A particle in a floor plan of ten rectangles

· A · ·
B C D E
F G H ·
I J · ·

The columns are 2, 4, 1 and 1 wide, and the rows, from the top, 2, 3, 2 and 2 high. Bound the lowest eigenvalue λ of the continuum −∇² in the lettered region, with ψ = 0 on its walls. Which shared edges matter most to the lower bound?

Bounds are rounded outwards (lower ones down, upper ones up). Gaps and losses come from the printed bounds.

Enlarging the region lowers λ, so the enclosing 8×9 box gives λ ≥ π²(1/64 + 1/81) ≥ 0.2760. Rounding it into a disc of the same area 58 also lowers it (Faber–Krahn), so λ ≥ 2.4048²π/58 ≥ 0.3132. Along a wall-to-wall chord of length ℓ, the kinetic energy is at least π²/ℓ² per unit probability. Summed over the axis-parallel chords through a point, 1/ℓ² is 1/81 + 1/64 = 145/5184 in C; 1/81 + 1/49 = 130/3969 in G; 1/64 + 1/49 = 113/3136 in B; 1/81 + 1/36 = 13/324 in J; 1/49 + 1/49 = 2/49 in F; 1/49 + 1/36 = 85/1764 in I; and no less in A, D, E and H. So λ ≥ 145π²/5184 ≥ 0.2760.

The inscribed 6×7 rectangle BCFGIJ gives λ ≤ 85π²/1764 ≤ 0.4756. A better trial state mixes the normalized ground states of three rectangles, each extended by zero: u₁ on BCFGIJ (6×7, level 0.4756), u₂ on BCDFGH (7×5, level 0.5963) and u₃ on ACGJ (4×9, level 0.7387). Where they overlap, (∫uᵢuⱼ, ∫∇uᵢ·∇uⱼ) is (0.827, 0.334) for u₁u₂; (0.740, 0.294) for u₁u₃; (0.766, 0.248) for u₂u₃. These are rounded to the safe side, and ψ = 10u₁ + 4u₂ + 3u₃ has ∫ψ² ≥ 253.944 and ∫|∇ψ|² ≤ 114.0611, so λ ≤ 0.4492.

Hersch's method gives each shared edge its own number p, and adds p∫ψ² over that edge to the energy on one side and −p∫ψ² on the other, which changes nothing in total. Each rectangle then separates into intervals with these Robin coefficients at their ends (∞ at walls), and λ is at least the lowest rectangle's level. The table gives each interval's two coefficients and its ground state, with rounded constants and coordinates measured within the rectangle, and adds up the exact levels, each rounded down.

rectangle | x ends: ground state | y ends: ground state | level ≥
A | (∞, ∞): sin(πx/4) | (−0.67, ∞): sinh(0.523(2−y)) | 0.616 − 0.274 = 0.342
B | (∞, −0.47): sin(0.211x) | (0.04, ∞): sin(0.548(3−y)) | 0.044 + 0.300 = 0.344
C | (0.47, 0.63): cos(0.443x − 0.81) | (0.04, 0.67): sin(0.384(3−y) + 0.52) | 0.196 + 0.147 = 0.343
D | (−0.63, 1.23): sinh(0.382(1−x) + 0.32) | (0.44, ∞): sin(0.709(3−y)) | −0.146 + 0.502 = 0.356
E | (−1.23, ∞): sinh(0.850(1−x)) | (∞, ∞): sin(πy/3) | −0.723 + 1.096 = 0.373
F | (∞, −0.34): sin(0.475x) | (0.36, −0.04): cos(0.345y − 0.81) | 0.225 + 0.119 = 0.344
G | (0.34, 0.91): sin(0.443(4−x) + 0.45) | (0.47, −0.04): cos(0.389y − 0.88) | 0.196 + 0.151 = 0.347
H | (−0.91, ∞): sin(0.515(1−x)) | (∞, −0.44): sin(0.296y) | 0.265 + 0.087 = 0.352
I | (∞, −0.39): sin(0.397x) | (∞, −0.36): sin(0.446y) | 0.157 + 0.198 = 0.355
J | (0.39, ∞): sin(0.547(4−x)) | (∞, −0.47): sin(0.211y) | 0.299 + 0.044 = 0.343

Hence λ ≥ 0.342, set by A. Subdividing tightens this. Each row below uses the optimal p on its grid for the lower bound, and Rayleigh–Ritz with piecewise biquadratic functions for the upper one. Graded parts grow as 1:3:5:… from both ends.

parts per side | numbers p | functions | lower | upper | gap/upper | time
1 | 12 | 25 | 0.345 | 0.372 | 7.3% | 5 ms
2 equal | 64 | 129 | 0.351 | 0.369 | 4.9% | 10 ms
4 equal | 288 | 577 | 0.3582 | 0.3666 | 2.3% | 30 ms
8 equal | 1216 | 2433 | 0.3620 | 0.3659 | 1.1% | 90 ms
8 graded | 1216 | 2433 | 0.3637 | 0.3656 | 0.52% | 80 ms
16 graded | 4992 | 9985 | 0.36492 | 0.36545 | 0.15% | 0.6 s

The certificate's 0.342 closes 55% of the gap between Faber–Krahn's 0.3132 and the upper bound 0.36545.

The undivided rectangles give 0.3458 with optimal p. Here one edge at a time is held at p = 0, a plain Neumann cut, and the others are re-optimized.

edge | size of its best p | λ ≥ | loss
A–C | 0.67 | 0.2668 | 0.0790
G–J | 0.47 | 0.2810 | 0.0648
C–D | 0.64 | 0.2840 | 0.0618
B–C | 0.47 | 0.2942 | 0.0516
G–H | 0.91 | 0.3021 | 0.0437
D–E | 1.24 | 0.3151 | 0.0307
F–G | 0.34 | 0.3223 | 0.0235
I–J | 0.39 | 0.3399 | 0.0059
F–I | 0.36 | 0.3412 | 0.0046
C–G | 0.04 | 0.3418 | 0.0040
D–H | 0.45 | 0.3421 | 0.0037
B–F | 0.03 | 0.3457 | 0.0001

The largest p, 1.24 at D–E, isn't the most needed: its two rectangles hold 2.1% of the best trial state, and those of A–C hold 47%.